The Neumann gap of a polyomino of 20 squares

· · · · A B C ·
· · · · D E F G
H I J K L M · ·
N · O P · Q · ·
· · · R S T · ·

With ∂ψ/∂n = 0 on the boundary of these 20 unit squares, the continuum −∇² has λ₁ = 0. Bound λ₂. How good are the upper bounds from its area and moments?

Bounds are rounded outwards (lower ones down, upper ones up). Widths and ratios come from the printed bounds.

Let m be the mean of ψ on a square. Over adjacent pairs, Σ(m − m′)² ≤ ∫|∇ψ|², and the variance within the squares is at most ∫|∇ψ|²/π². Adding the variances between and within them gives 1/λ₂ ≤ 1/a + 1/π², where a is the gap of the squares' graph Laplacian.

Dropping AD, CF, DL, JO and KP leaves a tree. Join every pair of squares by its path. By Cauchy–Schwarz, 20/a is at most the largest total length of the paths through one link.

link | smaller side | sizes | each side's summed distances to it | total length
LM | HIJKLN | 6, 14 | 15, 37 | 6×14 + 14×15 + 6×37 = 516
MQ | OPQRST | 6, 14 | 15, 37 | 6×14 + 14×15 + 6×37 = 516
EM | ABCDEFG | 7, 13 | 9, 42 | 7×13 + 13×9 + 7×42 = 502
KL | HIJKN | 5, 15 | 10, 51 | 5×15 + 15×10 + 5×51 = 480
QT | OPRST | 5, 15 | 10, 51 | 5×15 + 15×10 + 5×51 = 480
JK | HIJN | 4, 16 | 6, 66 | 4×16 + 16×6 + 4×66 = 424
ST | OPRS | 4, 16 | 6, 66 | 4×16 + 16×6 + 4×66 = 424
IJ | HIN | 3, 17 | 3, 82 | 3×17 + 17×3 + 3×82 = 348
RS | OPR | 3, 17 | 3, 82 | 3×17 + 17×3 + 3×82 = 348
BE | ABC | 3, 17 | 2, 59 | 3×17 + 17×2 + 3×59 = 262
HI | HN | 2, 18 | 1, 99 | 2×18 + 18×1 + 2×99 = 252
PR | OP | 2, 18 | 1, 99 | 2×18 + 18×1 + 2×99 = 252
EF | FG | 2, 18 | 1, 61 | 2×18 + 18×1 + 2×61 = 176
HN | N | 1, 19 | 0, 117 | 19 + 117 = 136
OP | O | 1, 19 | 0, 117 | 19 + 117 = 136
FG | G | 1, 19 | 0, 79 | 19 + 79 = 98
AB | A | 1, 19 | 0, 77 | 19 + 77 = 96
BC | C | 1, 19 | 0, 77 | 19 + 77 = 96
DE | D | 1, 19 | 0, 63 | 19 + 63 = 82

So a ≥ 5/129 and λ₂ ≥ 0.0386. The full Laplacian has the diagonal (2, 3, 2, 3, 4, 3, 1, 2, 2, 3, 3, 3, 3, 1, 2, 3, 2, 2, 2, 2). With 0.107 taken off it, the pivots are 1.89, 2.36, 1.47, 2.21, 2.60, 1.47, 0.214, 1.89, 1.36, 2.16, 2.43, 1.50, −0.416, 0.093, 1.11, 2.13, 1.19, 0.699, 0.463, 0.149. Only M's is negative, so a > 0.107 and λ₂ ≥ 0.105. From above, try a bilinear ψ with these corner values:

  ·   ·   ·   · −10 −10 −11 −12   ·
  ·   ·   ·   ·  −8  −9 −11 −12 −13
 21  18  13   6  −2  −6  −9 −13 −13
 21  19  11   6   1  −4  −4   ·   ·
 22  22   7   5   3  −1  −2   ·   ·
  ·   ·   ·   3   2   0  −1   ·   ·

Summed from A to T, ∫|∇ψ|² = (16 + 16 + 6 + 168 + 76 + 48 + 4 + 40 + 264 + 226 + 276 + 160 + 96 + 34 + 120 + 84 + 40 + 28 + 58 + 12)/6 = 886/3, ∫ψ² = (3088 + 3790 + 4764 + 1488 + 2794 + 4578 + 5854 + 14062 + 8502 + 3028 + 408 + 352 + 1236 + 15892 + 1950 + 546 + 292 + 394 + 64 + 42)/36 = 18281/9 and ∫ψ = 3/4. Without its mean, ψ gives λ₂ ≤ 0.146. On triangles of diameter h, Crouzeix–Raviart elements with Liu's correction, and conforming linear ones, give these lower and upper bounds:

h | edges | lower | upper | width/upper | time
1 | 136 | 0.117 | 0.146 | 20% | 7 ms
1/2 | 512 | 0.124 | 0.136 | 8.8% | 20 ms
1/4 | 1984 | 0.1276 | 0.1322 | 3.5% | 50 ms
1/8 | 7808 | 0.1289 | 0.1308 | 1.5% | 0.3 s (also bounding λ₃ to λ₆)

From the picture's lower left corner, the centroid is (21/5, 5/2), the variances of x and y are 277/75 and 101/60, and their covariance is 9/10. So 3x + y, less its mean, gives λ₂ ≤ 0.248, which is 1.9 times the table's 0.1308. The disc of equal area (Szegő–Weinberger) gives 1.8412²π/20 ≤ 0.533, or 4.1 times.